Density-matrix conditions for a seven-site cluster with 11 bonds in the Hubbard model

The seven sites have one orbital each, and the 11 bonds are 1–2–3–4–5, 1–3, 1–5, 1–7, 2–5, 2–7, 3–7 and 4–6. The Hamiltonian is H = −t Σ hᵢⱼ + U Σ nᵢ↑nᵢ↓, where hᵢⱼ = Σσ (c†ᵢσ cⱼσ + h.c.) hops along a bond. Here t = 1 and U = 4, so energies are in units of t.

We bound E₀, the lowest energy of this finite lattice model with four electrons and any spin, by minimizing ⟨H⟩ under conditions that every two-electron density matrix obeys. The dual solutions are verified in interval arithmetic.

Bounds are rounded outwards (lower ones down, upper ones up). Gaps, gains and their percentages come from the printed numbers.

The one-electron levels are −3.514, −1.211, −0.323, 0.510, 1, 1.238 and 2.300, so four free electrons close a shell below a gap of 0.888. The best determinant found, which breaks spin symmetry with |n↑ − n↓| up to 0.62, gives E₀ ≤ −7.2326 and a Lanczos vector of spin 0 over 441 determinants gives E₀ ≤ −7.8248, a correlation energy of 0.5922.

Averaged over spin rotations and the symmetry (1↔2), the one- and two-electron density matrices have 437 distinct entries, which fix ⟨H⟩ and are tied by ⟨Σnᵢ⟩ = 4 and ⟨c†c(Σnᵢ − 4)⟩ = 0. Condition D asks for ⟨A†A⟩ ≥ 0 for every combination A of products cc, which gives blocks of 28 singlet and 21 triplet pairs. Alone, it lets all 6 electron pairs take the ground state of two electrons with the one-body terms divided by 3. That energy is at least −2.0332 for a singlet and −1.5749 for a triplet, so E₀ ≥ 6×(−2.0332) = −12.1992. This puts 3.73 electrons in one orbital.

Q does the same for c†c†, and G for c†c less a constant, with 49 charge and 49 spin operators. T1 and T2 ask for ⟨A†A + AA†⟩ ≥ 0 with A made of ccc or of c†cc, in which three-electron terms cancel; T2 has 343 spin-½ and 147 spin-3/2 operators. Symmetry splits the blocks further.

conditions | largest block | seconds | E₀ ≥ | gap/correlation energy
DQ | 22 | 0.1 | −8.374 | 93%
DG | 37 | 0.2 | −7.9234 | 17%
DQG | 37 | 0.2 | −7.9050 | 14%
DQG + T1 | 76 | 0.6 | −7.8790 | 9.2%
DQG + T2 terms within a bond | 51 | 0.4 | −7.9046 | 13%
DQG + T2 terms on any two sites | 99 | 0.7 | −7.8948 | 12%
DQG + T1 + T2 | 234 | 6.6 | −7.8331 | 1.4%

The optima found violate the missing conditions by these lowest eigenvalues, for A with a unit vector of coefficients over distinct products of spin orbitals.

optimum | Q (singlet, triplet) | G (charge, spin) | T1 (spin ½, 3/2) | T2 (spin ½, 3/2)
D | −0.91, −0.91 | −0.29, −3.7 | −0.94, −0.94 | −3.7, −3.7
DQ | imposed | −0.070, −0.13 | −0.045, −0.027 | −0.14, −0.16
DG | −0.025, ≥ 0 | imposed | −0.030, −0.00064 | −0.046, −0.0089
DQG | imposed | imposed | −0.014, ≥ 0 | −0.022, −0.0092
DQG + T1 | imposed | imposed | imposed | −0.011, −0.0072

A most violated T2 operator at the DQG optimum has 1%, 62% and 37% of its weight on one, two and three sites. Of the 0.0719 that T1 and T2 gain together, T1 alone brings 36% and T2 within bonds 1%. Taking one block out of DQG lowers its unrounded bound by 0.662 for D's singlets, 0.197 for G's spin block, 0.018 for Q's singlets, 0.016 for G's charge block and 0.007 for D's triplets, and by under 0.001 for Q's triplets. Some of the uncertified optimal moments compare with the symmetry-averaged trial state's as follows.

moment | DQ | DQG | all five | trial state
⟨n₁⟩ | 0.520 | 0.502 | 0.502 | 0.501
⟨n₃⟩ | 0.457 | 0.450 | 0.443 | 0.440
⟨n₄⟩ | 0.753 | 0.745 | 0.757 | 0.759
⟨n₅⟩ | 0.562 | 0.564 | 0.557 | 0.554
⟨n₆⟩ | 0.623 | 0.681 | 0.686 | 0.690
⟨n₁↑n₁↓⟩ | 0.007 | 0.029 | 0.032 | 0.032
⟨n₃↑n₃↓⟩ | 0.004 | 0.020 | 0.024 | 0.024
⟨n₄↑n₄↓⟩ | 0.047 | 0.059 | 0.068 | 0.069
⟨n₅↑n₅↓⟩ | 0.007 | 0.016 | 0.021 | 0.022
⟨n₆↑n₆↓⟩ | 0.016 | 0.019 | 0.023 | 0.023
⟨h₁₂⟩ | 0.952 | 0.959 | 0.967 | 0.968
⟨h₁₃⟩ | 0.877 | 0.876 | 0.889 | 0.892
⟨h₁₅⟩ | 0.431 | 0.458 | 0.432 | 0.426
⟨h₁₇⟩ | 0.901 | 0.890 | 0.905 | 0.909
⟨h₃₄⟩ | 0.309 | 0.303 | 0.280 | 0.271
⟨S₁·S₂⟩ | −0.177 | −0.114 | −0.112 | −0.112
⟨S₁·S₃⟩ | −0.129 | −0.093 | −0.092 | −0.093
⟨S₁·S₅⟩ | −0.025 | −0.029 | −0.022 | −0.022
⟨S₁·S₇⟩ | −0.149 | −0.104 | −0.105 | −0.104
natural occupation 1 | 1.948 | 1.944 | 1.945 | 1.945
natural occupation 2 | 1.797 | 1.726 | 1.780 | 1.795
natural occupation 3 | 0.092 | 0.166 | 0.137 | 0.132
natural occupation 4 | 0.052 | 0.095 | 0.082 | 0.076

As U varies, the first three rungs give these lower bounds.

U | best determinant | trial spin | E₀ ≤ | DQ | DG | DQG | last gap/correlation energy
−4 | −12.658 | 0 | −13.292 | −26.353 | −13.386 | −13.362 | 11%
1 | −8.8128 | 0 | −8.8755 | −8.962 | −8.8819 | −8.8797 | 6.7%
2 | −8.193 | 0 | −8.433 | −8.674 | −8.459 | −8.452 | 7.9%
4 | −7.2326 | 0 | −7.8248 | −8.374 | −7.9234 | −7.9050 | 14%
8 | −6.030 | 0 | −7.171 | −8.146 | −7.433 | −7.407 | 21%
16 | −4.918 | 0 | −6.622 | −8.008 | −7.077 | −7.049 | 25%